# A lower bound that keeps the on-site repulsion, by freezing one spin at a time: one Si–H σ bond and one Si–Si σ bond of disilane with its H3–Si1–Si2–H6 dihedral at 30°

Disilane (H₆Si₂, SMILES [SiH3][SiH3], with its heavy atoms numbered from the left), turned about its Si1–Si2 bond so that the dihedral H3–Si1–Si2–H6 is 30° (from 60°). Bond lengths in Å: Si1–Si2 2.31; Si1–H5 1.47. We keep 4 electrons in 4 atom-centred combinations of RHF/6-31G* orbitals, and freeze the other 30. They are 1 = sp(Si1→H5), 2 = s(H5), 3 = sp(Si1→Si2), 4 = sp(Si2→Si1). Only the Coulomb integrals (pp|qq) and the larger exchange integrals (pq|pq) are kept, and the mean field of the others is included in h.

H = Σ h_pq E_pq + ½ Σ (pq|rs) (E_pq E_rs − δ_qr E_ps), where E_pq = a†_p↑ a_q↑ + a†_p↓ a_q↓. It is defined by these rounded integrals, in millihartree, with h_pq = h_qp and (pq|rs) = (qp|rs) = (rs|pq). Any others are zero.
h11 = −1249, h22 = −1372, h33 = −1337, h44 = −1139, h12 = −294, h13 = −55, h14 = −25, h23 = −32, h24 = −24, h34 = −235
(11|11) = 468, (11|22) = 394, (11|33) = 379, (11|44) = 244, (22|22) = 792, (22|33) = 276, (22|44) = 191, (33|33) = 480, (33|44) = 333, (44|44) = 482
(13|13) = 41

Proved bounds are rounded outwards, gaps and percentages come from the printed bounds, and a number after “at most” is rounded up. Means, estimates and other approximate numbers below are rounded one at a time, so a list of them can miss its exact total in the last digit, and one that shows as zero may just be small.

The aim is to bound the lowest energy E of 4 electrons from below, by an argument whose matrices have only one row for each orbital. Write n1 = E_11, T12 = E_12 + E_21 and so on, and |A|² = A†A.

## A trial state

For an upper bound use a Gutzwiller state ψ. Start from the determinant with these molecular orbitals, given as unnormalized combinations of orbitals 1 to 4:
two electrons in each of (15, 20, 0, −1) and (1, 0, 18, 20)
Expand it in occupations of the original orbitals, and multiply each term by g_p for every doubly occupied p, with g = (0.95, 0.7, 0.95, 0.75).
Summing exactly over its 36 determinants gives, for the occupations and the main hops,
⟨n1⟩ ≈ 0.89, ⟨n2⟩ ≈ 1.11, ⟨n3⟩ ≈ 1.01, ⟨n4⟩ ≈ 0.99, ⟨T12⟩ ≈ 1.95, ⟨T13⟩ ≈ 0.11, ⟨T34⟩ ≈ 1.97
The one-electron part of H has the mean −6150.38 and the repulsion 1959.53, both rounded up, so E ≤ −4190.8.

## Dropping the fluctuations

Measure the charges from round values near their means, δn = n − (0.9, 1.1, 1, 1), and let W = ½ Σ (pp|qq) δn_p δn_q, summed over all p and q. Each exchange integral contributes ½ (pq|pq)(T_pq² − n_p − n_q) to H. Centre its square in the same way, and let
X = 20.5(T13 − 0.1)²
Then
H − W − X = −2947.365 − 25.9 n1 − 75.2 n2 − 139.8 n3 − 135.3 n4 − 294 T12 − 50.9 T13 − 25 T14 − 32 T23 − 24 T24 − 235 T34
Call the matrix of this one-electron operator F. Its eigenvalues, rounded down and checked exactly, are −426.4, −292.7, 97.4 and 245.3. The Coulomb matrix (pp|qq) is positive definite, so dropping W and X and filling the lowest levels gives Onsager's bound, E ≥ −2947.365 − 2·426.4 − 2·292.7 = −4385.565.

That is about 194.8 below the upper bound, and ⟨W⟩ in ψ accounts for 155.5 of it, because hopping keeps the charges fluctuating:
⟨δn1²⟩ ≈ 0.40, ⟨δn2²⟩ ≈ 0.40, ⟨δn3²⟩ ≈ 0.42, ⟨δn4²⟩ ≈ 0.42

## How much on-site repulsion can be kept

The next argument can handle on-site terms ½ u_p δn_p², so take as much of them out of W as leaves the rest a sum of squares. Then Σ u_p c_p² can't exceed Σ (pp|qq) c_p c_q for any charges c that add up to zero. The tightest limits from moving one charge between two orbitals, along with the tightest for each orbital, are
u1 + u2 ≤ 472, u1 + u3 ≤ 190, u1 + u4 ≤ 462, u3 + u4 ≤ 296
W is smallest on a pattern of charges near c = (−3, 1, 3, −1), which gives the limit 9 u1 + u2 + 9 u3 + u4 ≤ 1360.
Each unit of u_p gains about ½ ⟨δn_p²⟩, and the estimates here use unrounded values. Equal values can go up to about 66, for an estimated gain of 54. By this estimate, it is better to spend where the fluctuation is largest for its coefficient in these limits. Within the limits from every possible c, we maximize a weighted sum of the √(u_p + ū), where ū is the limit for equal values. We try weighting by the fluctuations, and then by how fast each u_p raises the next argument's bound, and keep the u with the higher bound. Tuning numerically gives
u = (32, 356, 12, 236), with an estimated gain of 129.
With these values, the rest of W is smallest on a pattern of charges near c = (−3, 2, 3, −2), which gives the limit 9 u1 + 4 u2 + 9 u3 + 4 u4 ≤ 2794.
The δn add up to zero, so eliminate δn4 from W′ = W − ½ Σ u_p δn_p² and complete the square in each of the others in turn. The weights are about 97, 42 and 1.4, all positive, so W′ ≥ 0, and dropping it leaves a Hubbard model.

## Freezing one spin at a time

Let z_p = n_p − 1 and s_pσ = 2 a†_pσ a_pσ − 1, which is ±1. Then ½ u_p z_p² = Δ_p (1 + s_p↑ s_p↓), with Δ = u/4. Following Langer and Mattis, give half of this interaction to each spin. The up electrons then move in a potential ±Δ_p that the down electrons set:
K↑ = Σ M_pq (a†_p↑ a_q↑ − ½ δ_pq), with M_pq = f_pq + δ_pq Δ_p s_p↓,
and likewise for K↓. Off the diagonal, f = F. On it, f_pp = F_pp − u_p z̄_p − μ − v_p, where z̄ = z − δn is roughly the mean of z, and μ is a chemical potential, which is tuned, and usually puts zero between the filled and empty eigenvalues of f, or near a half-filled one. The terms v_p z_p are held back to cancel ones that the squares will produce, so v is adjusted to match those, both before and after the squares are rounded. Take
Δ = (8, 89, 3, 59)
z̄ = (−0.1, 0.1, 0, 0)
μ = −78
v = (1.3, −7.8, 0.2, −1.3)
Then f has the diagonal (54, −25, −62, −56). The constant gains tr F + Σ Δ + ½ Σ u z̄² + μ Σ z, and becomes −2947.365 − 376.2 + 159 + 1.94 = −3162.625. So
H ≥ K↑ + K↓ − 3162.625 + 1.3 z1 − 7.8 z2 + 0.2 z3 − 1.3 z4

For two vectors χ and φ, let C = Σ χ_p a_p↑ and B = Σ (Mφ)_p a_p↑. The s_p↓ commute with every a_q↑, so B†B + BB† is just |Mφ|², and the terms with six fermion operators cancel between these two squares:
|wC + B|² + |wC† − B†|² = w² |χ|² + |Mφ|² + w ([C†, B] + [B†, C])
If the χ and φ run over dual bases, the commutators add up to 4K↑. Since s² = 1, |Mφ|² = φ·Qφ + 2 Σ Δ_p φ_p (fφ)_p s_p↓, where Q = f² + Δ². So, dividing by 4w and adding the two spins,
K↑ + K↓ ≥ −Σ (w |χ|² + φ·Qφ/w)/2 − Σ r_p z_p, with r_p = Δ_p Σ φ_p (fφ)_p/w,
where the unlabelled sums run over the basis, and each member has its own w > 0. Call the first sum the cost. The lower triangle of Q, rounded, is
1: 92632
2: −6297, 96582
3: 15690, 23389, 62693
4: 19068, 16814, 29771, 63043

## Choosing the basis

The simplest choice makes χ = φ each orbital in turn, with w = √Q_pp. The cost is then about 304 + 311 + 250 + 251 = 1116, which would give about −4279 if the terms in z still cancelled. That wastes the off-diagonal part of Q. Replacing the basis vector φ⁽ᵏ⁾ by φ⁽ᵏ⁾ − x φ⁽ʲ⁾, and χ⁽ʲ⁾ by χ⁽ʲ⁾ + x χ⁽ᵏ⁾, keeps the bases dual. To second order it is best at x = Q_jk/(w_j (w_j + w_k)), where it gains Q_jk²/(2 w_j w_k (w_j + w_k)). These are the pairs with a Q_jk that is not rounded to zero, or the twelve largest if there are more, worked out from the unrounded Q.

| j, k | x | estimated gain |
| --- | --- | --- |
| 1, 2 | −0.03 | 0.3 |
| 1, 3 | 0.09 | 2.9 |
| 1, 4 | 0.11 | 4.3 |
| 2, 3 | 0.13 | 6.3 |
| 2, 4 | 0.10 | 3.2 |
| 3, 4 | 0.24 | 14.1 |

No basis can bring the cost below the trace of √Q, which is about 1087. That is reached when Σ w χχᵀ = √Q, so take the χ from completing squares in √Q, which to first order gives the x above. We choose the basis before the last adjustment of v, and so with a Q slightly different from the one shown. The dual vectors φ form a triangular matrix. Round it to one decimal, move entries below its diagonal by 0.1 where that lowers the cost, and drop those that gain almost nothing. The χ are then the exact duals of the φ, and are shown rounded. Each w is near √(φ·Qφ/|χ|²), and each cost (w |χ|² + φ·Qφ/w)/2 is rounded up.

| φ | χ | φ·Qφ | w | cost |
| --- | --- | --- | --- | --- |
| (1, 0, 0, 0) | (1, 0, 0.1, 0.12) | 92632 | 301 | 308.1 |
| (0, 1, 0, 0) | (0, 1, 0.1, 0.12) | 96582 | 307 | 314.6 |
| (−0.1, −0.1, 1, 0) | (0, 0, 1, 0.2) | 56643 | 233 | 242.8 |
| (−0.1, −0.1, −0.2, 1) | (0, 0, 0, 1) | 49796 | 223 | 223.2 |

They give r ≈ (1.49, −7.81, −0.11, −1.08). Since |z_p| ≤ 1, what is left of Σ (v_p − r_p) z_p is at least −0.8. Hence
E ≥ −3162.625 − 308.1 − 314.6 − 242.8 − 223.2 − 0.8 = −4252.125
which closes 69% of the gap between Onsager's bound and the upper bound.

## Where the slack is

The lower bound is at most 61.4 below the upper bound. Evaluating each nonnegative part in ψ shows where that slack lies.

| part | slack |
| --- | --- |
| W′, the repulsion that was dropped | 26.9 |
| X, the exchange squares | 20.5 |
| the squares of the first row | 5.5 |
| the squares of the second row | 2.1 |
| the squares of the third row | 3.6 |
| the squares of the fourth row | 1.6 |
| rounding, and the leftover terms in z | 1.1 |
| rounding of the total and of the rows above | 0.1 |

## Result

So, rounding outwards, −4252.2 ≤ E ≤ −4190.8 is proved for this Hamiltonian. The window is 61.4 millihartree wide. Diagonalizing in floating point gives E ≈ −4191.8, which isn't part of the proof.

# The same method for two Ge–H σ bonds and one Ge–N σ bond of the molecule [NH2][GeH2][NH2] with the three bonds at N3 in one plane

The molecule GeH₆N₂ (SMILES [NH2][GeH2][NH2], with its heavy atoms numbered from the left), with the three bonds at N3 in one plane. Bond lengths in Å: Ge–N3 1.81; Ge–H6, Ge–H7 1.51. We keep 6 electrons in 6 atom-centred combinations of RHF/def2-SVP orbitals, and freeze the other 46. They are 1 = sp(Ge→N3), 2 = sp(N3→Ge), 3 = sp(Ge→H7), 4 = s(H7), 5 = sp(Ge→H6), 6 = s(H6). Only the Coulomb integrals (pp|qq) and the larger exchange integrals (pq|pq) are kept, and the mean field of the others is included in h.

H = Σ h_pq E_pq + ½ Σ (pq|rs) (E_pq E_rs − δ_qr E_ps), where E_pq = a†_p↑ a_q↑ + a†_p↓ a_q↓. It is defined by these rounded integrals, in units of 5 millihartree, with h_pq = h_qp and (pq|rs) = (qp|rs) = (rs|pq). Any others are zero.
h11 = −372, h22 = −452, h33 = −369, h44 = −366, h55 = −367, h66 = −362, h12 = −67, h13 = −10, h14 = −7, h15 = −12, h16 = −1, h23 = −13, h25 = −6, h26 = −3, h34 = −59, h35 = −19, h36 = −5, h45 = −5, h46 = −3, h56 = −60
(11|11) = 86, (11|22) = 81, (11|33) = 73, (11|44) = 55, (11|55) = 73, (11|66) = 55, (22|22) = 177, (22|33) = 58, (22|44) = 44, (22|55) = 57, (22|66) = 43, (33|33) = 92, (33|44) = 77, (33|55) = 74, (33|66) = 54, (44|44) = 152, (44|55) = 54, (44|66) = 41, (55|55) = 93, (55|66) = 78, (66|66) = 152
(13|13) = 8, (15|15) = 8, (35|35) = 8

The aim is to bound the lowest energy E of 6 electrons from below, by an argument whose matrices have only one row for each orbital.

## A trial state

For an upper bound use a Gutzwiller state ψ. Start from the determinant with these molecular orbitals, given as unnormalized combinations of orbitals 1 to 6:
two electrons in each of (26, 50, 2, −2, 1, −1), (2, 0, 35, 50, 3, −2) and (1, 0, 3, −2, 35, 50)
Expand it in occupations of the original orbitals, and multiply each term by g_p for every doubly occupied p, with g = (1, 0.7, 1, 0.7, 1, 0.7).
Summing exactly over its 400 determinants gives, for the occupations and the main hops,
⟨n1⟩ ≈ 0.62, ⟨n2⟩ ≈ 1.37, ⟨n3⟩ ≈ 0.85, ⟨n4⟩ ≈ 1.15, ⟨n5⟩ ≈ 0.85, ⟨n6⟩ ≈ 1.15, ⟨T12⟩ ≈ 1.82, ⟨T13⟩ ≈ 0.16, ⟨T15⟩ ≈ 0.08, ⟨T23⟩ ≈ 0.09, ⟨T34⟩ ≈ 1.93, ⟨T35⟩ ≈ 0.25, ⟨T56⟩ ≈ 1.93
The one-electron part of H has the mean −2675.839 and the repulsion 961.489, both rounded up, so E ≤ −1714.35.

## Dropping the fluctuations

Measure the charges from round values near their means, δn = n − (0.6, 1.4, 0.9, 1.1, 0.9, 1.1), and let W = ½ Σ (pp|qq) δn_p δn_q, summed over all p and q. Each exchange integral contributes ½ (pq|pq)(T_pq² − n_p − n_q) to H. Centre its square in the same way, and let
X = 4(T13 − 0.2)² + 4(T15 − 0.1)² + 4(T35 − 0.2)²
Then
H − W − X = −1316.425 − 5.6 n1 − 44.9 n2 − 4.5 n3 − 17.2 n4 − 2.4 n5 − 13.7 n6 − 67 T12 − 8.4 T13 − 7 T14 − 11.2 T15 − T16 − 13 T23 − 6 T25 − 3 T26 − 59 T34 − 17.4 T35 − 5 T36 − 5 T45 − 3 T46 − 60 T56
Its eigenvalues, rounded down and checked exactly, are −108.21, −72.03, −55.21, 41.76, 45.56 and 59.79. The Coulomb matrix (pp|qq) is positive definite, so dropping W and X and filling the lowest levels gives Onsager's bound, E ≥ −1316.425 − 2·108.21 − 2·72.03 − 2·55.21 = −1787.325.

That is about 72.98 below the upper bound, and ⟨W⟩ in ψ accounts for 55.65 of it, because hopping keeps the charges fluctuating:
⟨δn1²⟩ ≈ 0.37, ⟨δn2²⟩ ≈ 0.37, ⟨δn3²⟩ ≈ 0.41, ⟨δn4²⟩ ≈ 0.41, ⟨δn5²⟩ ≈ 0.41, ⟨δn6²⟩ ≈ 0.41

## How much on-site repulsion can be kept

The next argument can handle on-site terms ½ u_p δn_p², so take as much of them out of W as leaves the rest a sum of squares. Then Σ u_p c_p² can't exceed Σ (pp|qq) c_p c_q for any charges c that add up to zero. The tightest limits from moving one charge between two orbitals, along with the tightest for each orbital, are
u1 + u2 ≤ 101, u1 + u3 ≤ 32, u1 + u5 ≤ 33, u3 + u4 ≤ 90, u3 + u5 ≤ 37, u5 + u6 ≤ 89
W is smallest on a pattern of charges near c = (5, −1, −2, 0, −2, 0), which gives the limit 25 u1 + u2 + 4 u3 + 4 u5 ≤ 389.
Equal values can go up to about 10.8, for an estimated gain of 12.8. Tuning numerically gives
u = (0, 88, 2, 74, 2, 74), with an estimated gain of 47.2.
With these values, the rest of W is smallest on a pattern of charges near c = (−1, 1, −2, 1, 3, −2), which gives the limit u1 + u2 + 4 u3 + u4 + 9 u5 + 4 u6 ≤ 516.
The δn add up to zero, so eliminate δn6 from W′ = W − ½ Σ u_p δn_p² and complete the square in each of the others in turn. The weights are about 27, 6.0, 11, 4.7 and 1.2, all positive, so W′ ≥ 0, and dropping it leaves a Hubbard model.

## Freezing one spin at a time

Take
Δ = (0, 22, 0.5, 18.5, 0.5, 18.5)
z̄ = (−0.4, 0.4, −0.1, 0.1, −0.1, 0.1)
μ = −8
v = (0, −10.1, 0.1, −2.5, 0.1, −2.8)
Then f has the diagonal (2.4, −62, 3.6, −14.1, 5.7, −10.3). The constant gains tr F + Σ Δ + ½ Σ u z̄² + μ Σ z, and becomes −1316.425 − 88.3 + 60 + 7.8 = −1336.925. So
H ≥ K↑ + K↓ − 1336.925 − 10.1 z2 + 0.1 z3 − 2.5 z4 + 0.1 z5 − 2.8 z6

The lower triangle of Q, rounded, is
1: 4741
2: 4173, 9031
3: 1433, 1441, 4062
4: 637, 1275, 780, 4105
5: 552, 1494, 605, 1327, 4122
6: 944, 709, 1302, 675, 407, 4092

## Choosing the basis

The simplest choice makes χ = φ each orbital in turn, with w = √Q_pp. The cost is then about 68.9 + 95.0 + 63.7 + 64.1 + 64.2 + 64.0 = 419.9, which would give about −1756.8 if the terms in z still cancelled. That wastes the off-diagonal part of Q. These are the pairs with a Q_jk that is not rounded to zero, or the twelve largest if there are more, worked out from the unrounded Q.

| j, k | x | estimated gain |
| --- | --- | --- |
| 1, 2 | 0.37 | 8.12 |
| 1, 3 | 0.16 | 1.77 |
| 1, 4 | 0.07 | 0.35 |
| 1, 6 | 0.10 | 0.76 |
| 2, 3 | 0.10 | 1.08 |
| 2, 4 | 0.08 | 0.84 |
| 2, 5 | 0.10 | 1.15 |
| 2, 6 | 0.05 | 0.26 |
| 3, 4 | 0.10 | 0.58 |
| 3, 6 | 0.16 | 1.63 |
| 4, 5 | 0.16 | 1.67 |
| 4, 6 | 0.08 | 0.43 |

No basis can bring the cost below the trace of √Q, which is about 402.1. That is reached when Σ w χχᵀ = √Q, so take the χ from completing squares in √Q, which to first order gives the x above.

| φ | χ | φ·Qφ | w | cost |
| --- | --- | --- | --- | --- |
| (1, 0, 0, 0, 0, 0) | (1, 0.4, 0.2, 0.06, 0.046, 0.126) | 4741 | 62 | 76.11 |
| (−0.4, 1, 0, 0, 0, 0) | (0, 1, 0, 0.1, 0.11, 0.01) | 6451 | 79 | 81.21 |
| (−0.2, 0, 1, 0, 0, 0) | (0, 0, 1, 0.1, 0.01, 0.11) | 3678 | 60 | 61.32 |
| (0, −0.1, −0.1, 1, 0, 0) | (0, 0, 0, 1, 0.1, 0.1) | 3853.8 | 61 | 62.7 |
| (0, −0.1, 0, −0.1, 1, 0) | (0, 0, 0, 0, 1, 0) | 3714.5 | 61 | 60.95 |
| (−0.1, 0, −0.1, −0.1, 0, 1) | (0, 0, 0, 0, 0, 1) | 3694.2 | 61 | 60.79 |

They give r ≈ (0.000, −10.080, 0.090, −2.530, 0.056, −2.851). Since |z_p| ≤ 1, what is left of Σ (v_p − r_p) z_p is at least −0.16. Hence
E ≥ −1336.925 − 76.11 − 81.21 − 61.32 − 62.7 − 60.95 − 60.79 − 0.16 = −1740.165
which closes 65% of the gap between Onsager's bound and the upper bound.

## Where the slack is

The lower bound is at most 25.82 below the upper bound.

| part | slack |
| --- | --- |
| W′, the repulsion that was dropped | 8.42 |
| X, the exchange squares | 11.40 |
| the squares of the first row | 0.93 |
| the squares of the second row | 1.03 |
| the squares of the third row | 1.11 |
| the squares of the fourth row | 0.87 |
| the squares of the fifth row | 1.05 |
| the squares of the sixth row | 0.82 |
| rounding, and the leftover terms in z | 0.19 |

## Result

So, rounding outwards, −1740.17 ≤ E ≤ −1714.35 is proved for this Hamiltonian. The window is 25.82 wide (about 129 millihartree). Diagonalizing in floating point gives E ≈ −1714.75, which isn't part of the proof.

# The same method for H₇⁻ on a triangular lattice with spacing 0.80 Å

H₇⁻, on the sites (0,3), (1,2), (2,1), (2,2), (3,1), (3,2), (4,0) of a triangular lattice (axes at 60°) with spacing 0.80 Å. We keep all 8 electrons, in 7 atom-centred combinations of RHF/STO-6G orbitals. They are 1 = s(H1), 2 = s(H2), 3 = s(H3), 4 = s(H4), 5 = s(H5), 6 = s(H6), 7 = s(H7). Only the Coulomb integrals (pp|qq) are kept, and the mean field of the others is included in h.

H = Σ h_pq E_pq + ½ Σ (pq|rs) (E_pq E_rs − δ_qr E_ps), where E_pq = a†_p↑ a_q↑ + a†_p↓ a_q↓. It is defined by these rounded integrals, in units of 10 millihartree, with h_pq = h_qp and (pq|rs) = (qp|rs) = (rs|pq). Any others are zero.
h11 = −217, h22 = −275, h33 = −285, h44 = −310, h55 = −303, h66 = −257, h77 = −228, h12 = −42, h13 = 12, h14 = −1, h15 = −1, h23 = −41, h24 = −38, h25 = 13, h26 = 4, h27 = −1, h34 = −21, h35 = −42, h36 = 14, h45 = −32, h46 = −35, h47 = 12, h56 = −34, h57 = −41, h67 = −1
(11|11) = 86, (11|22) = 53, (11|33) = 29, (11|44) = 36, (11|55) = 23, (11|66) = 23, (11|77) = 17, (22|22) = 103, (22|33) = 55, (22|44) = 56, (22|55) = 35, (22|66) = 29, (22|77) = 23, (33|33) = 97, (33|44) = 50, (33|55) = 55, (33|66) = 32, (33|77) = 35, (44|44) = 103, (44|55) = 54, (44|66) = 52, (44|77) = 29, (55|55) = 110, (55|66) = 53, (55|77) = 54, (66|66) = 90, (66|77) = 33, (77|77) = 86

The aim is to bound the lowest energy E of 8 electrons from below, by an argument whose matrices have only one row for each orbital.

## A trial state

For an upper bound use a Gutzwiller state ψ. Start from the determinant with these molecular orbitals, given as unnormalized combinations of orbitals 1 to 7:
two electrons in each of (−4, 28, 50, 25, 18, −9, 0), (0, −4, −10, 28, 18, 50, −1), (50, 24, −8, 3, −6, 1, 4) and (4, −8, 2, −12, 23, −1, 50)
Expand it in occupations of the original orbitals, and multiply each term by g_p for every doubly occupied p, with g = (0.7, 0.9, 0.8, 0.85, 0.9, 0.75, 0.7).
Summing exactly over its 1225 determinants gives, for the occupations and the main hops,
⟨n1⟩ ≈ 1.44, ⟨n2⟩ ≈ 0.91, ⟨n3⟩ ≈ 1.23, ⟨n4⟩ ≈ 0.90, ⟨n5⟩ ≈ 0.84, ⟨n6⟩ ≈ 1.28, ⟨n7⟩ ≈ 1.39, ⟨T12⟩ ≈ 1.43, ⟨T13⟩ ≈ −0.78, ⟨T23⟩ ≈ 0.99, ⟨T24⟩ ≈ 0.75, ⟨T25⟩ ≈ −0.10, ⟨T34⟩ ≈ 0.71, ⟨T35⟩ ≈ 0.77, ⟨T36⟩ ≈ −0.99, ⟨T45⟩ ≈ 0.58, ⟨T46⟩ ≈ 1.33, ⟨T47⟩ ≈ −0.81, ⟨T56⟩ ≈ 0.77, ⟨T57⟩ ≈ 1.46
The one-electron part of H has the mean −2458.11 and the repulsion 1144.22, both rounded up, so E ≤ −1313.89.

## Dropping the fluctuations

Measure the charges from round values near their means, δn = n − (1.5, 0.9, 1.2, 0.9, 0.8, 1.3, 1.4), and let W = ½ Σ (pp|qq) δn_p δn_q, summed over all p and q. Then
H − W = −1446.36 + 56 n1 + 60 n2 + 55.5 n3 + 47 n4 + 55.1 n5 + 49.4 n6 + 49.8 n7 − 42 T12 + 12 T13 − T14 − T15 − 41 T23 − 38 T24 + 13 T25 + 4 T26 − T27 − 21 T34 − 42 T35 + 14 T36 − 32 T45 − 35 T46 + 12 T47 − 34 T56 − 41 T57 − T67
Its eigenvalues, rounded down and checked exactly, are −40.86, 1, 26.93, 40.16, 91.02, 104.87 and 149.65. The Coulomb matrix (pp|qq) is positive definite, so dropping W and filling the lowest levels gives Onsager's bound, E ≥ −1446.36 − 2·40.86 + 2·1 + 2·26.93 + 2·40.16 = −1391.9.

That is about 78.01 below the upper bound, and ⟨W⟩ in ψ accounts for 70.64 of it, because hopping keeps the charges fluctuating:
⟨δn1²⟩ ≈ 0.35, ⟨δn2²⟩ ≈ 0.44, ⟨δn3²⟩ ≈ 0.42, ⟨δn4²⟩ ≈ 0.44, ⟨δn5²⟩ ≈ 0.44, ⟨δn6²⟩ ≈ 0.39, ⟨δn7²⟩ ≈ 0.35

## How much on-site repulsion can be kept

The next argument can handle on-site terms ½ u_p δn_p², so take as much of them out of W as leaves the rest a sum of squares. Then Σ u_p c_p² can't exceed Σ (pp|qq) c_p c_q for any charges c that add up to zero. The tightest limits from moving one charge between two orbitals, along with the tightest for each orbital, are
u1 + u2 ≤ 83, u2 + u3 ≤ 90, u2 + u4 ≤ 94, u4 + u6 ≤ 89, u5 + u6 ≤ 94, u5 + u7 ≤ 88
W is smallest on a pattern of charges near c = (−2, 4, −2, −2, 2, 1, −1), which gives the limit 4 u1 + 16 u2 + 4 u3 + 4 u4 + 4 u5 + u6 + u7 ≤ 1082.
Equal values can go up to about 31.4, for an estimated gain of 44.4. Tuning numerically gives
u = (46, 22, 38, 33, 34, 39, 43), with an estimated gain of 50.6.
With these values, the rest of W is smallest on a pattern of charges near c = (1, 0, −1, 0, 2, −1, −1), which gives the limit u1 + u3 + 4 u5 + u6 + u7 ≤ 305.
The δn add up to zero, so eliminate δn7 from W′ = W − ½ Σ u_p δn_p² and complete the square in each of the others in turn. The weights are about 25, 7.0, 1.4, 10, 0.36 and 0.47, all positive, so W′ ≥ 0, and dropping it leaves a Hubbard model.

## Freezing one spin at a time

Take
Δ = (11.5, 5.5, 9.5, 8.25, 8.5, 9.75, 10.75)
z̄ = (0.5, −0.1, 0.2, −0.1, −0.2, 0.3, 0.4)
μ = 62
v = (−5.5, 0.3, −1.9, 0.8, 1, −2.6, −5.4)
Then f has the diagonal (−23.5, −0.1, −12.2, −12.5, −1.1, −21.7, −24). The constant gains tr F + Σ Δ + ½ Σ u z̄² + μ Σ z, and becomes −1446.36 + 372.8 + 63.75 + 12.66 + 62 = −935.15. So
H ≥ K↑ + K↓ − 935.15 − 5.5 z1 + 0.3 z2 − 1.9 z3 + 0.8 z4 + z5 − 2.6 z6 − 5.4 z7

The lower triangle of Q, rounded, is
1: 2595
2: 524, 5105
3: 1357, 308, 4465
4: 1412, 814, 2919, 4503
5: −993, 2869, 210, 1522, 5868
6: 69, 228, 1524, 1827, 1400, 3160
7: 71, −969, 1497, 947, 666, 1016, 2519

## Choosing the basis

The simplest choice makes χ = φ each orbital in turn, with w = √Q_pp. The cost is then about 50.9 + 71.5 + 66.8 + 67.1 + 76.6 + 56.2 + 50.2 = 439.3, which would give about −1374.5 if the terms in z still cancelled. That wastes the off-diagonal part of Q. These are the pairs with a Q_jk that is not rounded to zero, or the twelve largest if there are more, worked out from the unrounded Q.

| j, k | x | estimated gain |
| --- | --- | --- |
| 1, 3 | 0.23 | 2.30 |
| 1, 4 | 0.23 | 2.47 |
| 1, 5 | −0.15 | 0.99 |
| 2, 5 | 0.27 | 5.08 |
| 2, 7 | −0.11 | 1.08 |
| 3, 4 | 0.33 | 7.09 |
| 3, 6 | 0.19 | 2.51 |
| 3, 7 | 0.19 | 2.86 |
| 4, 5 | 0.16 | 1.57 |
| 4, 6 | 0.22 | 3.59 |
| 5, 6 | 0.14 | 1.71 |
| 6, 7 | 0.17 | 1.72 |

No basis can bring the cost below the trace of √Q, which is about 402.9. That is reached when Σ w χχᵀ = √Q, so take the χ from completing squares in √Q, which to first order gives the x above.

| φ | χ | φ·Qφ | w | cost |
| --- | --- | --- | --- | --- |
| (1, 0, 0, 0, 0, 0, 0) | (1, 0.1, 0.2, 0.26, −0.212, −0.049, −0.006) | 2594.5 | 47 | 54.98 |
| (−0.1, 1, 0, 0, 0, 0, 0) | (0, 1, 0, 0, 0.3, 0.03, −0.167) | 5026 | 67 | 74.99 |
| (−0.2, 0, 1, 0, 0, 0, 0) | (0, 0, 1, 0.3, −0.01, 0.159, 0.215) | 4026 | 59 | 68.39 |
| (−0.2, 0, −0.3, 1, 0, 0, 0) | (0, 0, 0, 1, 0.3, 0.23, 0.05) | 2856 | 50 | 57.2 |
| (0.3, −0.3, 0.1, −0.3, 1, 0, 0) | (0, 0, 0, 0, 1, 0.1, 0.11) | 3508 | 59 | 59.89 |
| (0.1, 0, −0.1, −0.2, −0.1, 1, 0) | (0, 0, 0, 0, 0, 1, 0.1) | 2285.5 | 48 | 48.05 |
| (0, 0.2, −0.2, 0, −0.1, −0.1, 1) | (0, 0, 0, 0, 0, 0, 1) | 1618 | 40 | 40.23 |

They give r ≈ (−5.449, 0.271, −1.915, 0.756, 0.992, −2.642, −5.375). Since |z_p| ≤ 1, what is left of Σ (v_p − r_p) z_p is at least −0.22. Hence
E ≥ −935.15 − 54.98 − 74.99 − 68.39 − 57.2 − 59.89 − 48.05 − 40.23 − 0.22 = −1339.1
which closes 68% of the gap between Onsager's bound and the upper bound.

## Where the slack is

The lower bound is at most 25.21 below the upper bound.

| part | slack |
| --- | --- |
| W′, the repulsion that was dropped | 20.03 |
| the squares of the first row | 0.66 |
| the squares of the second row | 0.57 |
| the squares of the third row | 0.73 |
| the squares of the fourth row | 0.83 |
| the squares of the fifth row | 0.84 |
| the squares of the sixth row | 0.64 |
| the squares of the seventh row | 0.68 |
| rounding, and the leftover terms in z | 0.22 |
| rounding of the total and of the rows above | 0.01 |

## Result

So −1339.10 ≤ E ≤ −1313.89 is proved for this Hamiltonian. The window is 25.21 wide (about 252 millihartree). Diagonalizing in floating point gives E ≈ −1315.01, which isn't part of the proof.